Five neutrons in the 0h11/2 shell with J = 0 and J = 10 pairing: bounds on the lowest I = 7/2 level

Five neutrons occupy one j = 11/2 orbit, a finite basis of 12 states, as in the simplest model of ¹²⁵Sn on a ¹²⁰Sn core. In MeV,
H = −n₀ − 0.5 n₁₀,
where n_J counts the pairs of angular momentum J = 0, 2, …, 10. Bound E, the lowest of the four levels with total spin I = 7/2.

Bounds are rounded outwards (lower ones down, upper ones up), and the certificate's collected terms down. Gaps and percentages come from the printed numbers.

⟨H⟩ depends only on the mean n_J ≥ 0, so minimizing it under any conditions that every state obeys bounds E from below. There are 5·4/2 = 10 pairs, so E ≥ 10·(−1) = −10. Written as a sum over pairs, I² fixes X = 6 n₂ + 20 n₄ + 42 n₆ + 72 n₈ + 110 n₁₀ at I(I + 1) + 5·3·j(j + 1) = 63/4 + 2145/4 = 552. These sum rules give −7.50, at n₀ = 274/55 and n₁₀ = 276/55.

The square of the rank-k multipole operator (k = 2, …, 11) can't be negative. Recoupled into pairs, it is G_k = 5 + 2 Σ R_k(J) n_J ≥ 0, with R_k(J) = −12{11/2 11/2 J; 11/2 11/2 k} (a 6j symbol). With v particles unpaired (the seniority), the quasi-spin Casimir gives n₀ = (5 − v)(9 − v)/24. The levels divide into 1 with v = 3 and 3 with v = 5, so n₀ ≤ 1/2.

Of these 11 inequalities the minimum violates six. Each step imposes the violated one that raises the bound most. Only the closest runners-up are named, and bounds come from the unrounded minima.
1. Imposing n₀ ≤ 1/2 gives E ≥ −2.88, at n₀ = 1/2, n₂ ≈ 4.74 and n₁₀ ≈ 4.76. In its place, G₁₁ (which was −5.0) would give −4.11, G₃ (which was −9.3) would give −4.46 and G₅ (which was −8.3) would give −4.52.
2. G₃ = 5 − (6006 n₀ + 3198 n₂ − 1058 n₄ − 2730 n₆ + 294 n₈ + 2574 n₁₀)/3003 is −5.13 there. Imposing G₃ ≥ 0 gives E ≥ −2.64, at n₀ = 1/2, n₂ ≈ 1.55, n₄ ≈ 3.69 and n₁₀ ≈ 4.26. In its place, G₁₁ (which was −1.7) would give −2.71.
3. G₄ = 5 + (6006 n₀ + 1614 n₂ − 2593 n₄ − 525 n₆ + 2373 n₈ − 2871 n₁₀)/3003 is −0.43 there. Imposing G₄ ≥ 0 gives E ≥ −2.61, at n₀ = 1/2, n₂ ≈ 1.70, n₄ ≈ 3.28, n₆ ≈ 0.298 and n₁₀ ≈ 4.21.
Now all 11 hold. For a certificate, subtract the conditions with rounded multipliers, collect terms, and give all 10 pairs the lowest coefficient:
H ≥ H − 1.02 (1/2 − n₀) − 0.0967 G₃ − 0.0559 G₄ + 0.0042 (X − 552)
≥ −3.5914 + 0.1016 n₀ + 0.0981 n₂ + 0.0981 n₄ + 0.0982 n₆ + 0.2676 n₈ + 0.0983 n₁₀
≥ −3.5914 + 10·0.0981 ≥ −2.62. The unrounded certificate, which isn't printed, proves the stronger −2.61.
Leaving out one group at a time, the linear program falls to −3.84 without seniority, to −2.88 without the odd-rank G_k and to −2.64 without the even-rank G_k.

Trial states in this sector bound E from above. The one of seniority 3, with n_J ≈ 0.50, 1.11, 2.10, 1.89, 1.56, 2.83, gives E ≤ −1.91. One of greatest G₂, with n_J ≈ 0.05, 2.32, 1.61, 1.71, 1.04, 3.27, gives E ≤ −1.68. The best I = 7/2 vector in 43 determinants (20 ms), with n_J ≈ 0.46, 1.11, 2.32, 1.82, 1.28, 3.00, gives E ≤ −1.96. The best vector's excess of 0.66 MeV over −2.62 comes from the certificate's terms (multiplier times value in the unrounded state), led by 0.0967·2.66 for G₃ (39%), 0.1695·1.28 for n₈ (33%), 0.0559·2.34 for G₄ (20%) and 1.02·0.0363 for (1/2 − n₀) (6%). The other 2% is rounding and smaller terms.

For O of the form a†a†a† (T1) or a†a†a (T2), the three-body terms of O†O + OO† ≥ 0 cancel, which leaves 28 matrix conditions on the n_J, of size ≤ 6. Step 3 violates 15, above all T2 at rank 5/2. That one implies 74 n₀ + 30 n₂ + 12 n₄ + 60 n₆ + 153 n₈ − 92 n₁₀ ≥ 0, where step 3 has −242, and this cut alone gives −2.33. With all 28, a minimum (uncertified) has n_J ≈ 0.50, 1.65, 2.19, 1.33, 0.90, 3.44.
conditions | E ≥ | gap | time
sum rules | −7.50 | 554% | <1 ms
linear program | −2.61 | 65% | <1 ms
+ T1 | −2.30 | 34% | 20 ms
+ T2 | −2.22 | 26% | 30 ms
Gaps to the upper bound are shares of the 1 MeV spread of the pair energies. So −2.22 ≤ E ≤ −1.96 MeV, with the lower bound from the T2 row, whose own certificate isn't printed.

Nearby spins have these numbers of levels, two lower bounds and upper bound.
I | levels | linear program | + T1, T2 | E ≤
1/2 | 1 | −2.04 | −1.64 | −0.92
3/2 | 2 | −2.56 | −2.17 | −1.55
5/2 | 3 | −2.58 | −2.20 | −1.48
7/2 | 4 | −2.61 | −2.22 | −1.96
9/2 | 4 | −2.65 | −2.25 | −2.12
11/2 | 5 | −3.53 | −3.11 | −2.82
13/2 | 4 | −2.75 | −2.33 | −1.97
15/2 | 5 | −2.81 | −2.38 | −2.23
The ground state lies at or below −2.82. Run on all 17 possible spins, listed or not, the linear program leaves I = 11/2, 17/2, 19/2, 21/2, 23/2, 27/2, 29/2, 31/2 or 35/2 for it, the least bound among the rest being −2.81 at I = 15/2. Adding T1 and T2 proves that I = 11/2, the least bound among the rest being −2.81 at I = 27/2.